Rydberg blockade on a 16-site patch of the square lattice, at detuning Δ = 3

16 atoms sit on a square grid of spacing 1 (dots are empty):
  .  1  2  3  .
  4  5  6  7  8
  9 10 11 12 13
  . 14 15 16  .
A radius of 2.1 blockades 57 pairs. No such pair may be doubly excited. In units of half the Rabi frequency, H = −Σ σˣᵢ − Δk on the allowed configurations, where k counts excited atoms and Δ = 3. Bound the lowest energy E₀.

Bounds, including those on Hψ/ψ, ⟨k⟩ and the cliques' levels, are rounded outwards (lower ones down, upper ones up). Widths come from the printed bounds.

Keeping the blockade only inside the cliques {1,2,3,6}, {4,5,9,10}, {7,8,12,13}, {11,14,15,16} enlarges the space, which can only lower the energy. Each clique is then a superatom whose drive grows as √size, with lowest level −(3 + √(9 + 4×4))/2 = −4, so E₀ ≥ −4×4 = −16.

Off-diagonal elements are ≤ 0, so E₀ ≥ min Hψ/ψ for any ψ > 0 (Barta). The N(k) configurations with k excitations leave at most F(k) atoms free to be excited. Take ψ = 1ᵏ. Then Hψ/ψ (last column) is lowest for an excited set that leaves the most free:
k | N | such a set | its free atoms | F | −k − 3k − F ≥
0 | 1 | {} | {1…16} | 16 | −16
1 | 16 | {4} | {2,3,7,8,11…16} | 10 | −14
2 | 63 | {1,9} | {7,8,12,13,15,16} | 6 | −14
3 | 70 | {1,9,15} | {7,8,13} | 3 | −15
4 | 18 | {1,7,9,15} | {} | 0 | −16
So this ψ gives E₀ ≥ −16.00. From above, ψ = 2.4ᵏ weights the rows by N×5.76ᵏ ≈ 1, 92.2, 2090, 13,377, 19,814. The unrounded weights give ⟨k⟩ ≥ 3.4957, so E₀ ≤ −(3 + 2/2.4)⟨k⟩ ≤ −13.40.

Now let ψ be any function of k. Barta gives E₀ ≥ −15.2 if every ratio r(k) = ψ(k+1)/ψ(k) has F(k)r(k) ≤ 15.2 − 3k − k/r(k−1). Rounding each down:
  r(0) = 15.2/16 → 0.95
  r(1) = (15.2 − 3 − 1/0.95)/10 → 1.114
  r(2) = (15.2 − 6 − 2/1.114)/6 → 1.234
  r(3) = (15.2 − 9 − 3/1.234)/3 → 1.256
and finally 15.2 − 12 − 4/1.256 ≈ 0.015 ≥ 0. This is a tridiagonal eigenproblem with squared off-diagonals (k+1)F(k) = 16, 20, 18, 12. Rayleigh's upper bound replaces F(k) by its mean (k+1)N(k+1)/N(k), giving 16, 2²×63/16 ≈ 15.8, 3²×70/63 ≈ 10.0, 4²×18/70 ≈ 4.11.

Or each excited atom brings its own factor:
atoms | neighbours | factor | true occupation ≈
4, 8, 9, 13 | 4: {1,5,6,9,10} | 1.1 | 0.41
1, 3, 14, 16 | 1: {2…6,10} | 1.1 | 0.14
2, 15 | 2: {1,3,5,6,7,11} | 1.33 | 0.58
5, 7, 10, 12 | 5: {1,2,4,6,7,9,10,11,14} | 0.94 | 0.02
6, 11 | 6: {1…5,7,8,10,11,12,15} | 0.21 | 0.001
Of the 168 configurations, none is worse than the first of these three:
  none excited, all free: −8×1.1 − 2×1.33 − 4×0.94 − 2×0.21 ≥ −15.640
  {3,4,13,14} excited, none free: −12 − 4/1.1 ≥ −15.637
  {2,4,12,14} excited, none free: −12 − 1/1.33 − 2/1.1 − 1/0.94 ≥ −15.634
So E₀ ≥ −15.640, against −16.00 with one factor.

Barta's and Rayleigh's bounds, each optimized separately, with parameters counted after symmetry and widths relative to the 2.1969 that driving provably gains below −12:
  ψ(k), from the two tridiagonal eigenvalues (4 parameters): [−15.1924, −13.4888], 78%
  a factor per excited atom (5 parameters): [−15.6345, −14.0540], 72%
  × a function of k (8 parameters): [−15.1150, −14.0630], 48%
  × a factor per free atom (13 parameters): [−14.4361, −14.1783], 12%
  × pair factors at distance 2 in the blockade graph (26 parameters, 0.1 s): [−14.3072, −14.1931], 5.2%
  eigenvector (all 168 configurations): [−14.1970, −14.1969]

Eigenvectors also give E₀ ≥ −13.3502 at Δ = 2.75 and −15.0614 at 3.25. By concavity in Δ, the ground state's ⟨k⟩ lies between 4(14.1969 − 13.3502) = 3.3868 and 4(15.0614 − 14.1969) = 3.458. So a measurement finds one of the 18 maximum independent sets with probability ≥ ⟨k⟩ − 3 ≥ 0.3868 (numerically 0.54).